A spin-1 Coulomb problem with Rashba coupling, in a Zeeman field

In effective atomic units, H = ½p² + (S_xp_y − S_yp_x) − ½S_z − 1/r, with spin-1 matrices S. Enclose E, the lowest level with J_z = L_z + S_z = −1 and odd parity in z, in the 3D continuum.

Bounds, including intermediate ones, are rounded outwards (lower ones down, upper ones up), and each ε up to which W ≥ 0 is proved is rounded down. Gaps and percentages come from the printed numbers.

Without the attraction, H₀ has the lowest band ½p² − √(p_y² + p_x² + 0.5²). At its minimum the spin makes an angle with the field whose cosine is 0.5, and the energy is E₀ = −1²/2 − 0.5²/2 = −0.625.

Absorbing the coupling into a matrix gauge field costs at most (1 + 1)/2, so the diamagnetic inequality in z > 0 gives E ≥ −0.125 − 1 − 0.5 = −1.625. Giving 0.17p² to the attraction puts its lowest level in this sector, n = 2, at −0.125/0.34. Then the band of H₀ − 0.17p² starts at −1²/1.32 − 0.66·0.5²/2 ≥ −0.8401. Together, E ≥ −1.2078. From above, the trial function r e^(−λr) with nℓ, m, spin = 2p, 0, −1 has ⟨H⟩ = 0.5λ² − 0.5λ + 0.5, and λ = 0.5 gives E ≤ 0.375.

To prove E ≥ ε, show that H − ε has no negative eigenvalue. For a share t of the kinetic energy, write H − ε = [t(p² + λ²)/2 − 1/r] + W. The bracket is diagonal in the Sturmians, which are Coulomb functions with the common exponent λ and ⟨1/r⟩ = 1. Its entries are tλn − 1, with n = radial nodes + ℓ + 1, so only the first few are negative. If W ≥ 0, then W ≥ WP(PWP)⁻¹PW for any projector P (Aronszajn), and with P on a few Sturmians that leaves a finite matrix. For one function φ, with w = ⟨s, Wφ⟩ on each Sturmian s, the determinant changes sign, so that one negative eigenvalue is lifted, if ⟨φ, Wφ⟩ + Σw²/(tλn − 1) < 0. Sturmians left out of a table have w = 0.

Take t = 0.27, λ = 1.3 and ε = −1.01. Then the band of H₀ − 0.135p² starts at −1²/1.46 − 0.73·0.5²/2 ≥ −0.77619. That is at least ε + tλ²/2 = −0.78185, so W ≥ 0. For the single Sturmian φ with nℓ, m, spin = 2p, 0, −1,
  Wφ = [1.898/r + 0.165 + (S_xp_y − S_yp_x) − ½S_z]φ.
The table has each operator's element between s and φ at λ = 1. By scaling, w is their sum with the weights 0.165/1.3 ≈ 0.12692, 1 and −0.5/1.3 ≈ −0.38462, plus 1.898 for s = φ.
s (nℓ, m, spin) | overlap | S_xp_y − S_yp_x | S_z | w | tλn − 1 | w²/(tλn − 1)
2p, 0, −1 | 2 | 0 | −2 | 2.921 | −0.298 | −28.63
3p, 0, −1 | −1 | 0 | 1 | −0.5115 | 0.053 | 4.936
3d, −1, 0 | 0 | −1 | 0 | −1.000 | 0.053 | 18.87
The last column and ⟨φ, Wφ⟩ = 2.921 add up to −1.9 < 0. That lifts the bracket's only negative entry, so E ≥ −1.01.

Now P takes all Sturmians with n ≤ N. The upper bound is Rayleigh–Ritz's in the same shells, with its own λ, and both are checked in interval arithmetic.
N | functions | λ | t | lower | upper | gap/binding | seconds, given λ
2 | 1 | 1.3 | 0.27 | −1.01 | 0.4 | 9.4 | 0.009
3 | 3 | 1.2 | 0.24 | −0.93 | −0.15 | 5.2 | 0.009
4 | 7 | 1.2 | 0.2 | −0.870 | −0.67 | 1.3 | 0.009
6 | 19 | 1.2 | 0.156 | −0.812 | −0.749 | 0.42 | 0.01
8 | 37 | 1.2 | 0.136 | −0.786 | −0.7683 | 0.12 | 0.01
11 | 75 | 1 | 0.155 | −0.77517 | −0.77372 | 0.0097 | 0.02
15 | 147 | 1 | 0.15 | −0.774375 | −0.774331 | 2.9e-4 | 0.03
21 | 300 | 1 | 0.15 | −0.77435135 | −0.77435121 | 9.4e-7 | 0.1
The binding energy obeys 0.14935121 ≤ E₀ − E ≤ 0.14935135, and relative gaps use its lower end. The earlier lower bounds fall short of the best upper one by 570% (diamagnetic inequality), 290% (shared kinetic energy) and 158% (one-function projection).

Perturbation theory from −1/8 adds 0.5 at first order, and −0.5 (ℓ = 2) at second order. Its total, −0.125, is above the best upper bound by 435% of the binding energy.

Keeping only the lowest angular momenta, at N = 15 and the same λ, with t searched afresh:
max ℓ | its weight in ψ at N = 21 (uncertified) | lower | upper
1 | 0.0231 | −1.03 | 0.4
2 | 0.1992 | −0.93 | −0.15
3 | 0.3850 | −0.873 | −0.680
4 | 0.1384 | −0.837 | −0.721
5 | 0.1492 | −0.814 | −0.752

At N = 15 and λ = 1, a small t leaves more Sturmians with tλn < 1, and a large t makes W ≥ 0 fail sooner:
t | 1/(tλ) | W ≥ 0 is proved up to ε = | lower
0.01 | 100 | −0.6339 | none found
0.04 | 25.0 | −0.6609 | none found
0.08 | 12.5 | −0.6985 | −0.77466
0.15 | 6.67 | −0.7695 | −0.774375
0.29 | 3.45 | −0.9380 | −0.939

The best Ritz function's moments (uncertified), with the first trial's in brackets, are ⟨1/r⟩ ≈ 0.245 (0.250), ⟨r⟩ ≈ 4.80 (5.00), ⟨S_xp_y − S_yp_x⟩ ≈ −0.854 (0) and ⟨S_z⟩ ≈ 0.450 (−1.00).

Other levels, bounded the same way:
sector | level | lower | upper | level − E ≥ | ≤
J_z = 1, even in z | 1 | −1.34538 | −1.34536 | −0.57103 | −0.57100
J_z = 0, even in z | 1 | −1.28556 | −1.28553 | −0.51121 | −0.51117
J_z = 2, even in z | 1 | −0.95935 | −0.95934 | −0.18500 | −0.18498

Varying a factor on the coupling:
factor | E₀ | binding at least | at most
0.3 | −0.5 | 0.03576 | 0.03578
0.7 | −0.5 | 0.09079 | 0.09080
1 | −0.625 | 0.14935 | 0.14936
1.4 | −1.044 | 0.17638 | 0.17639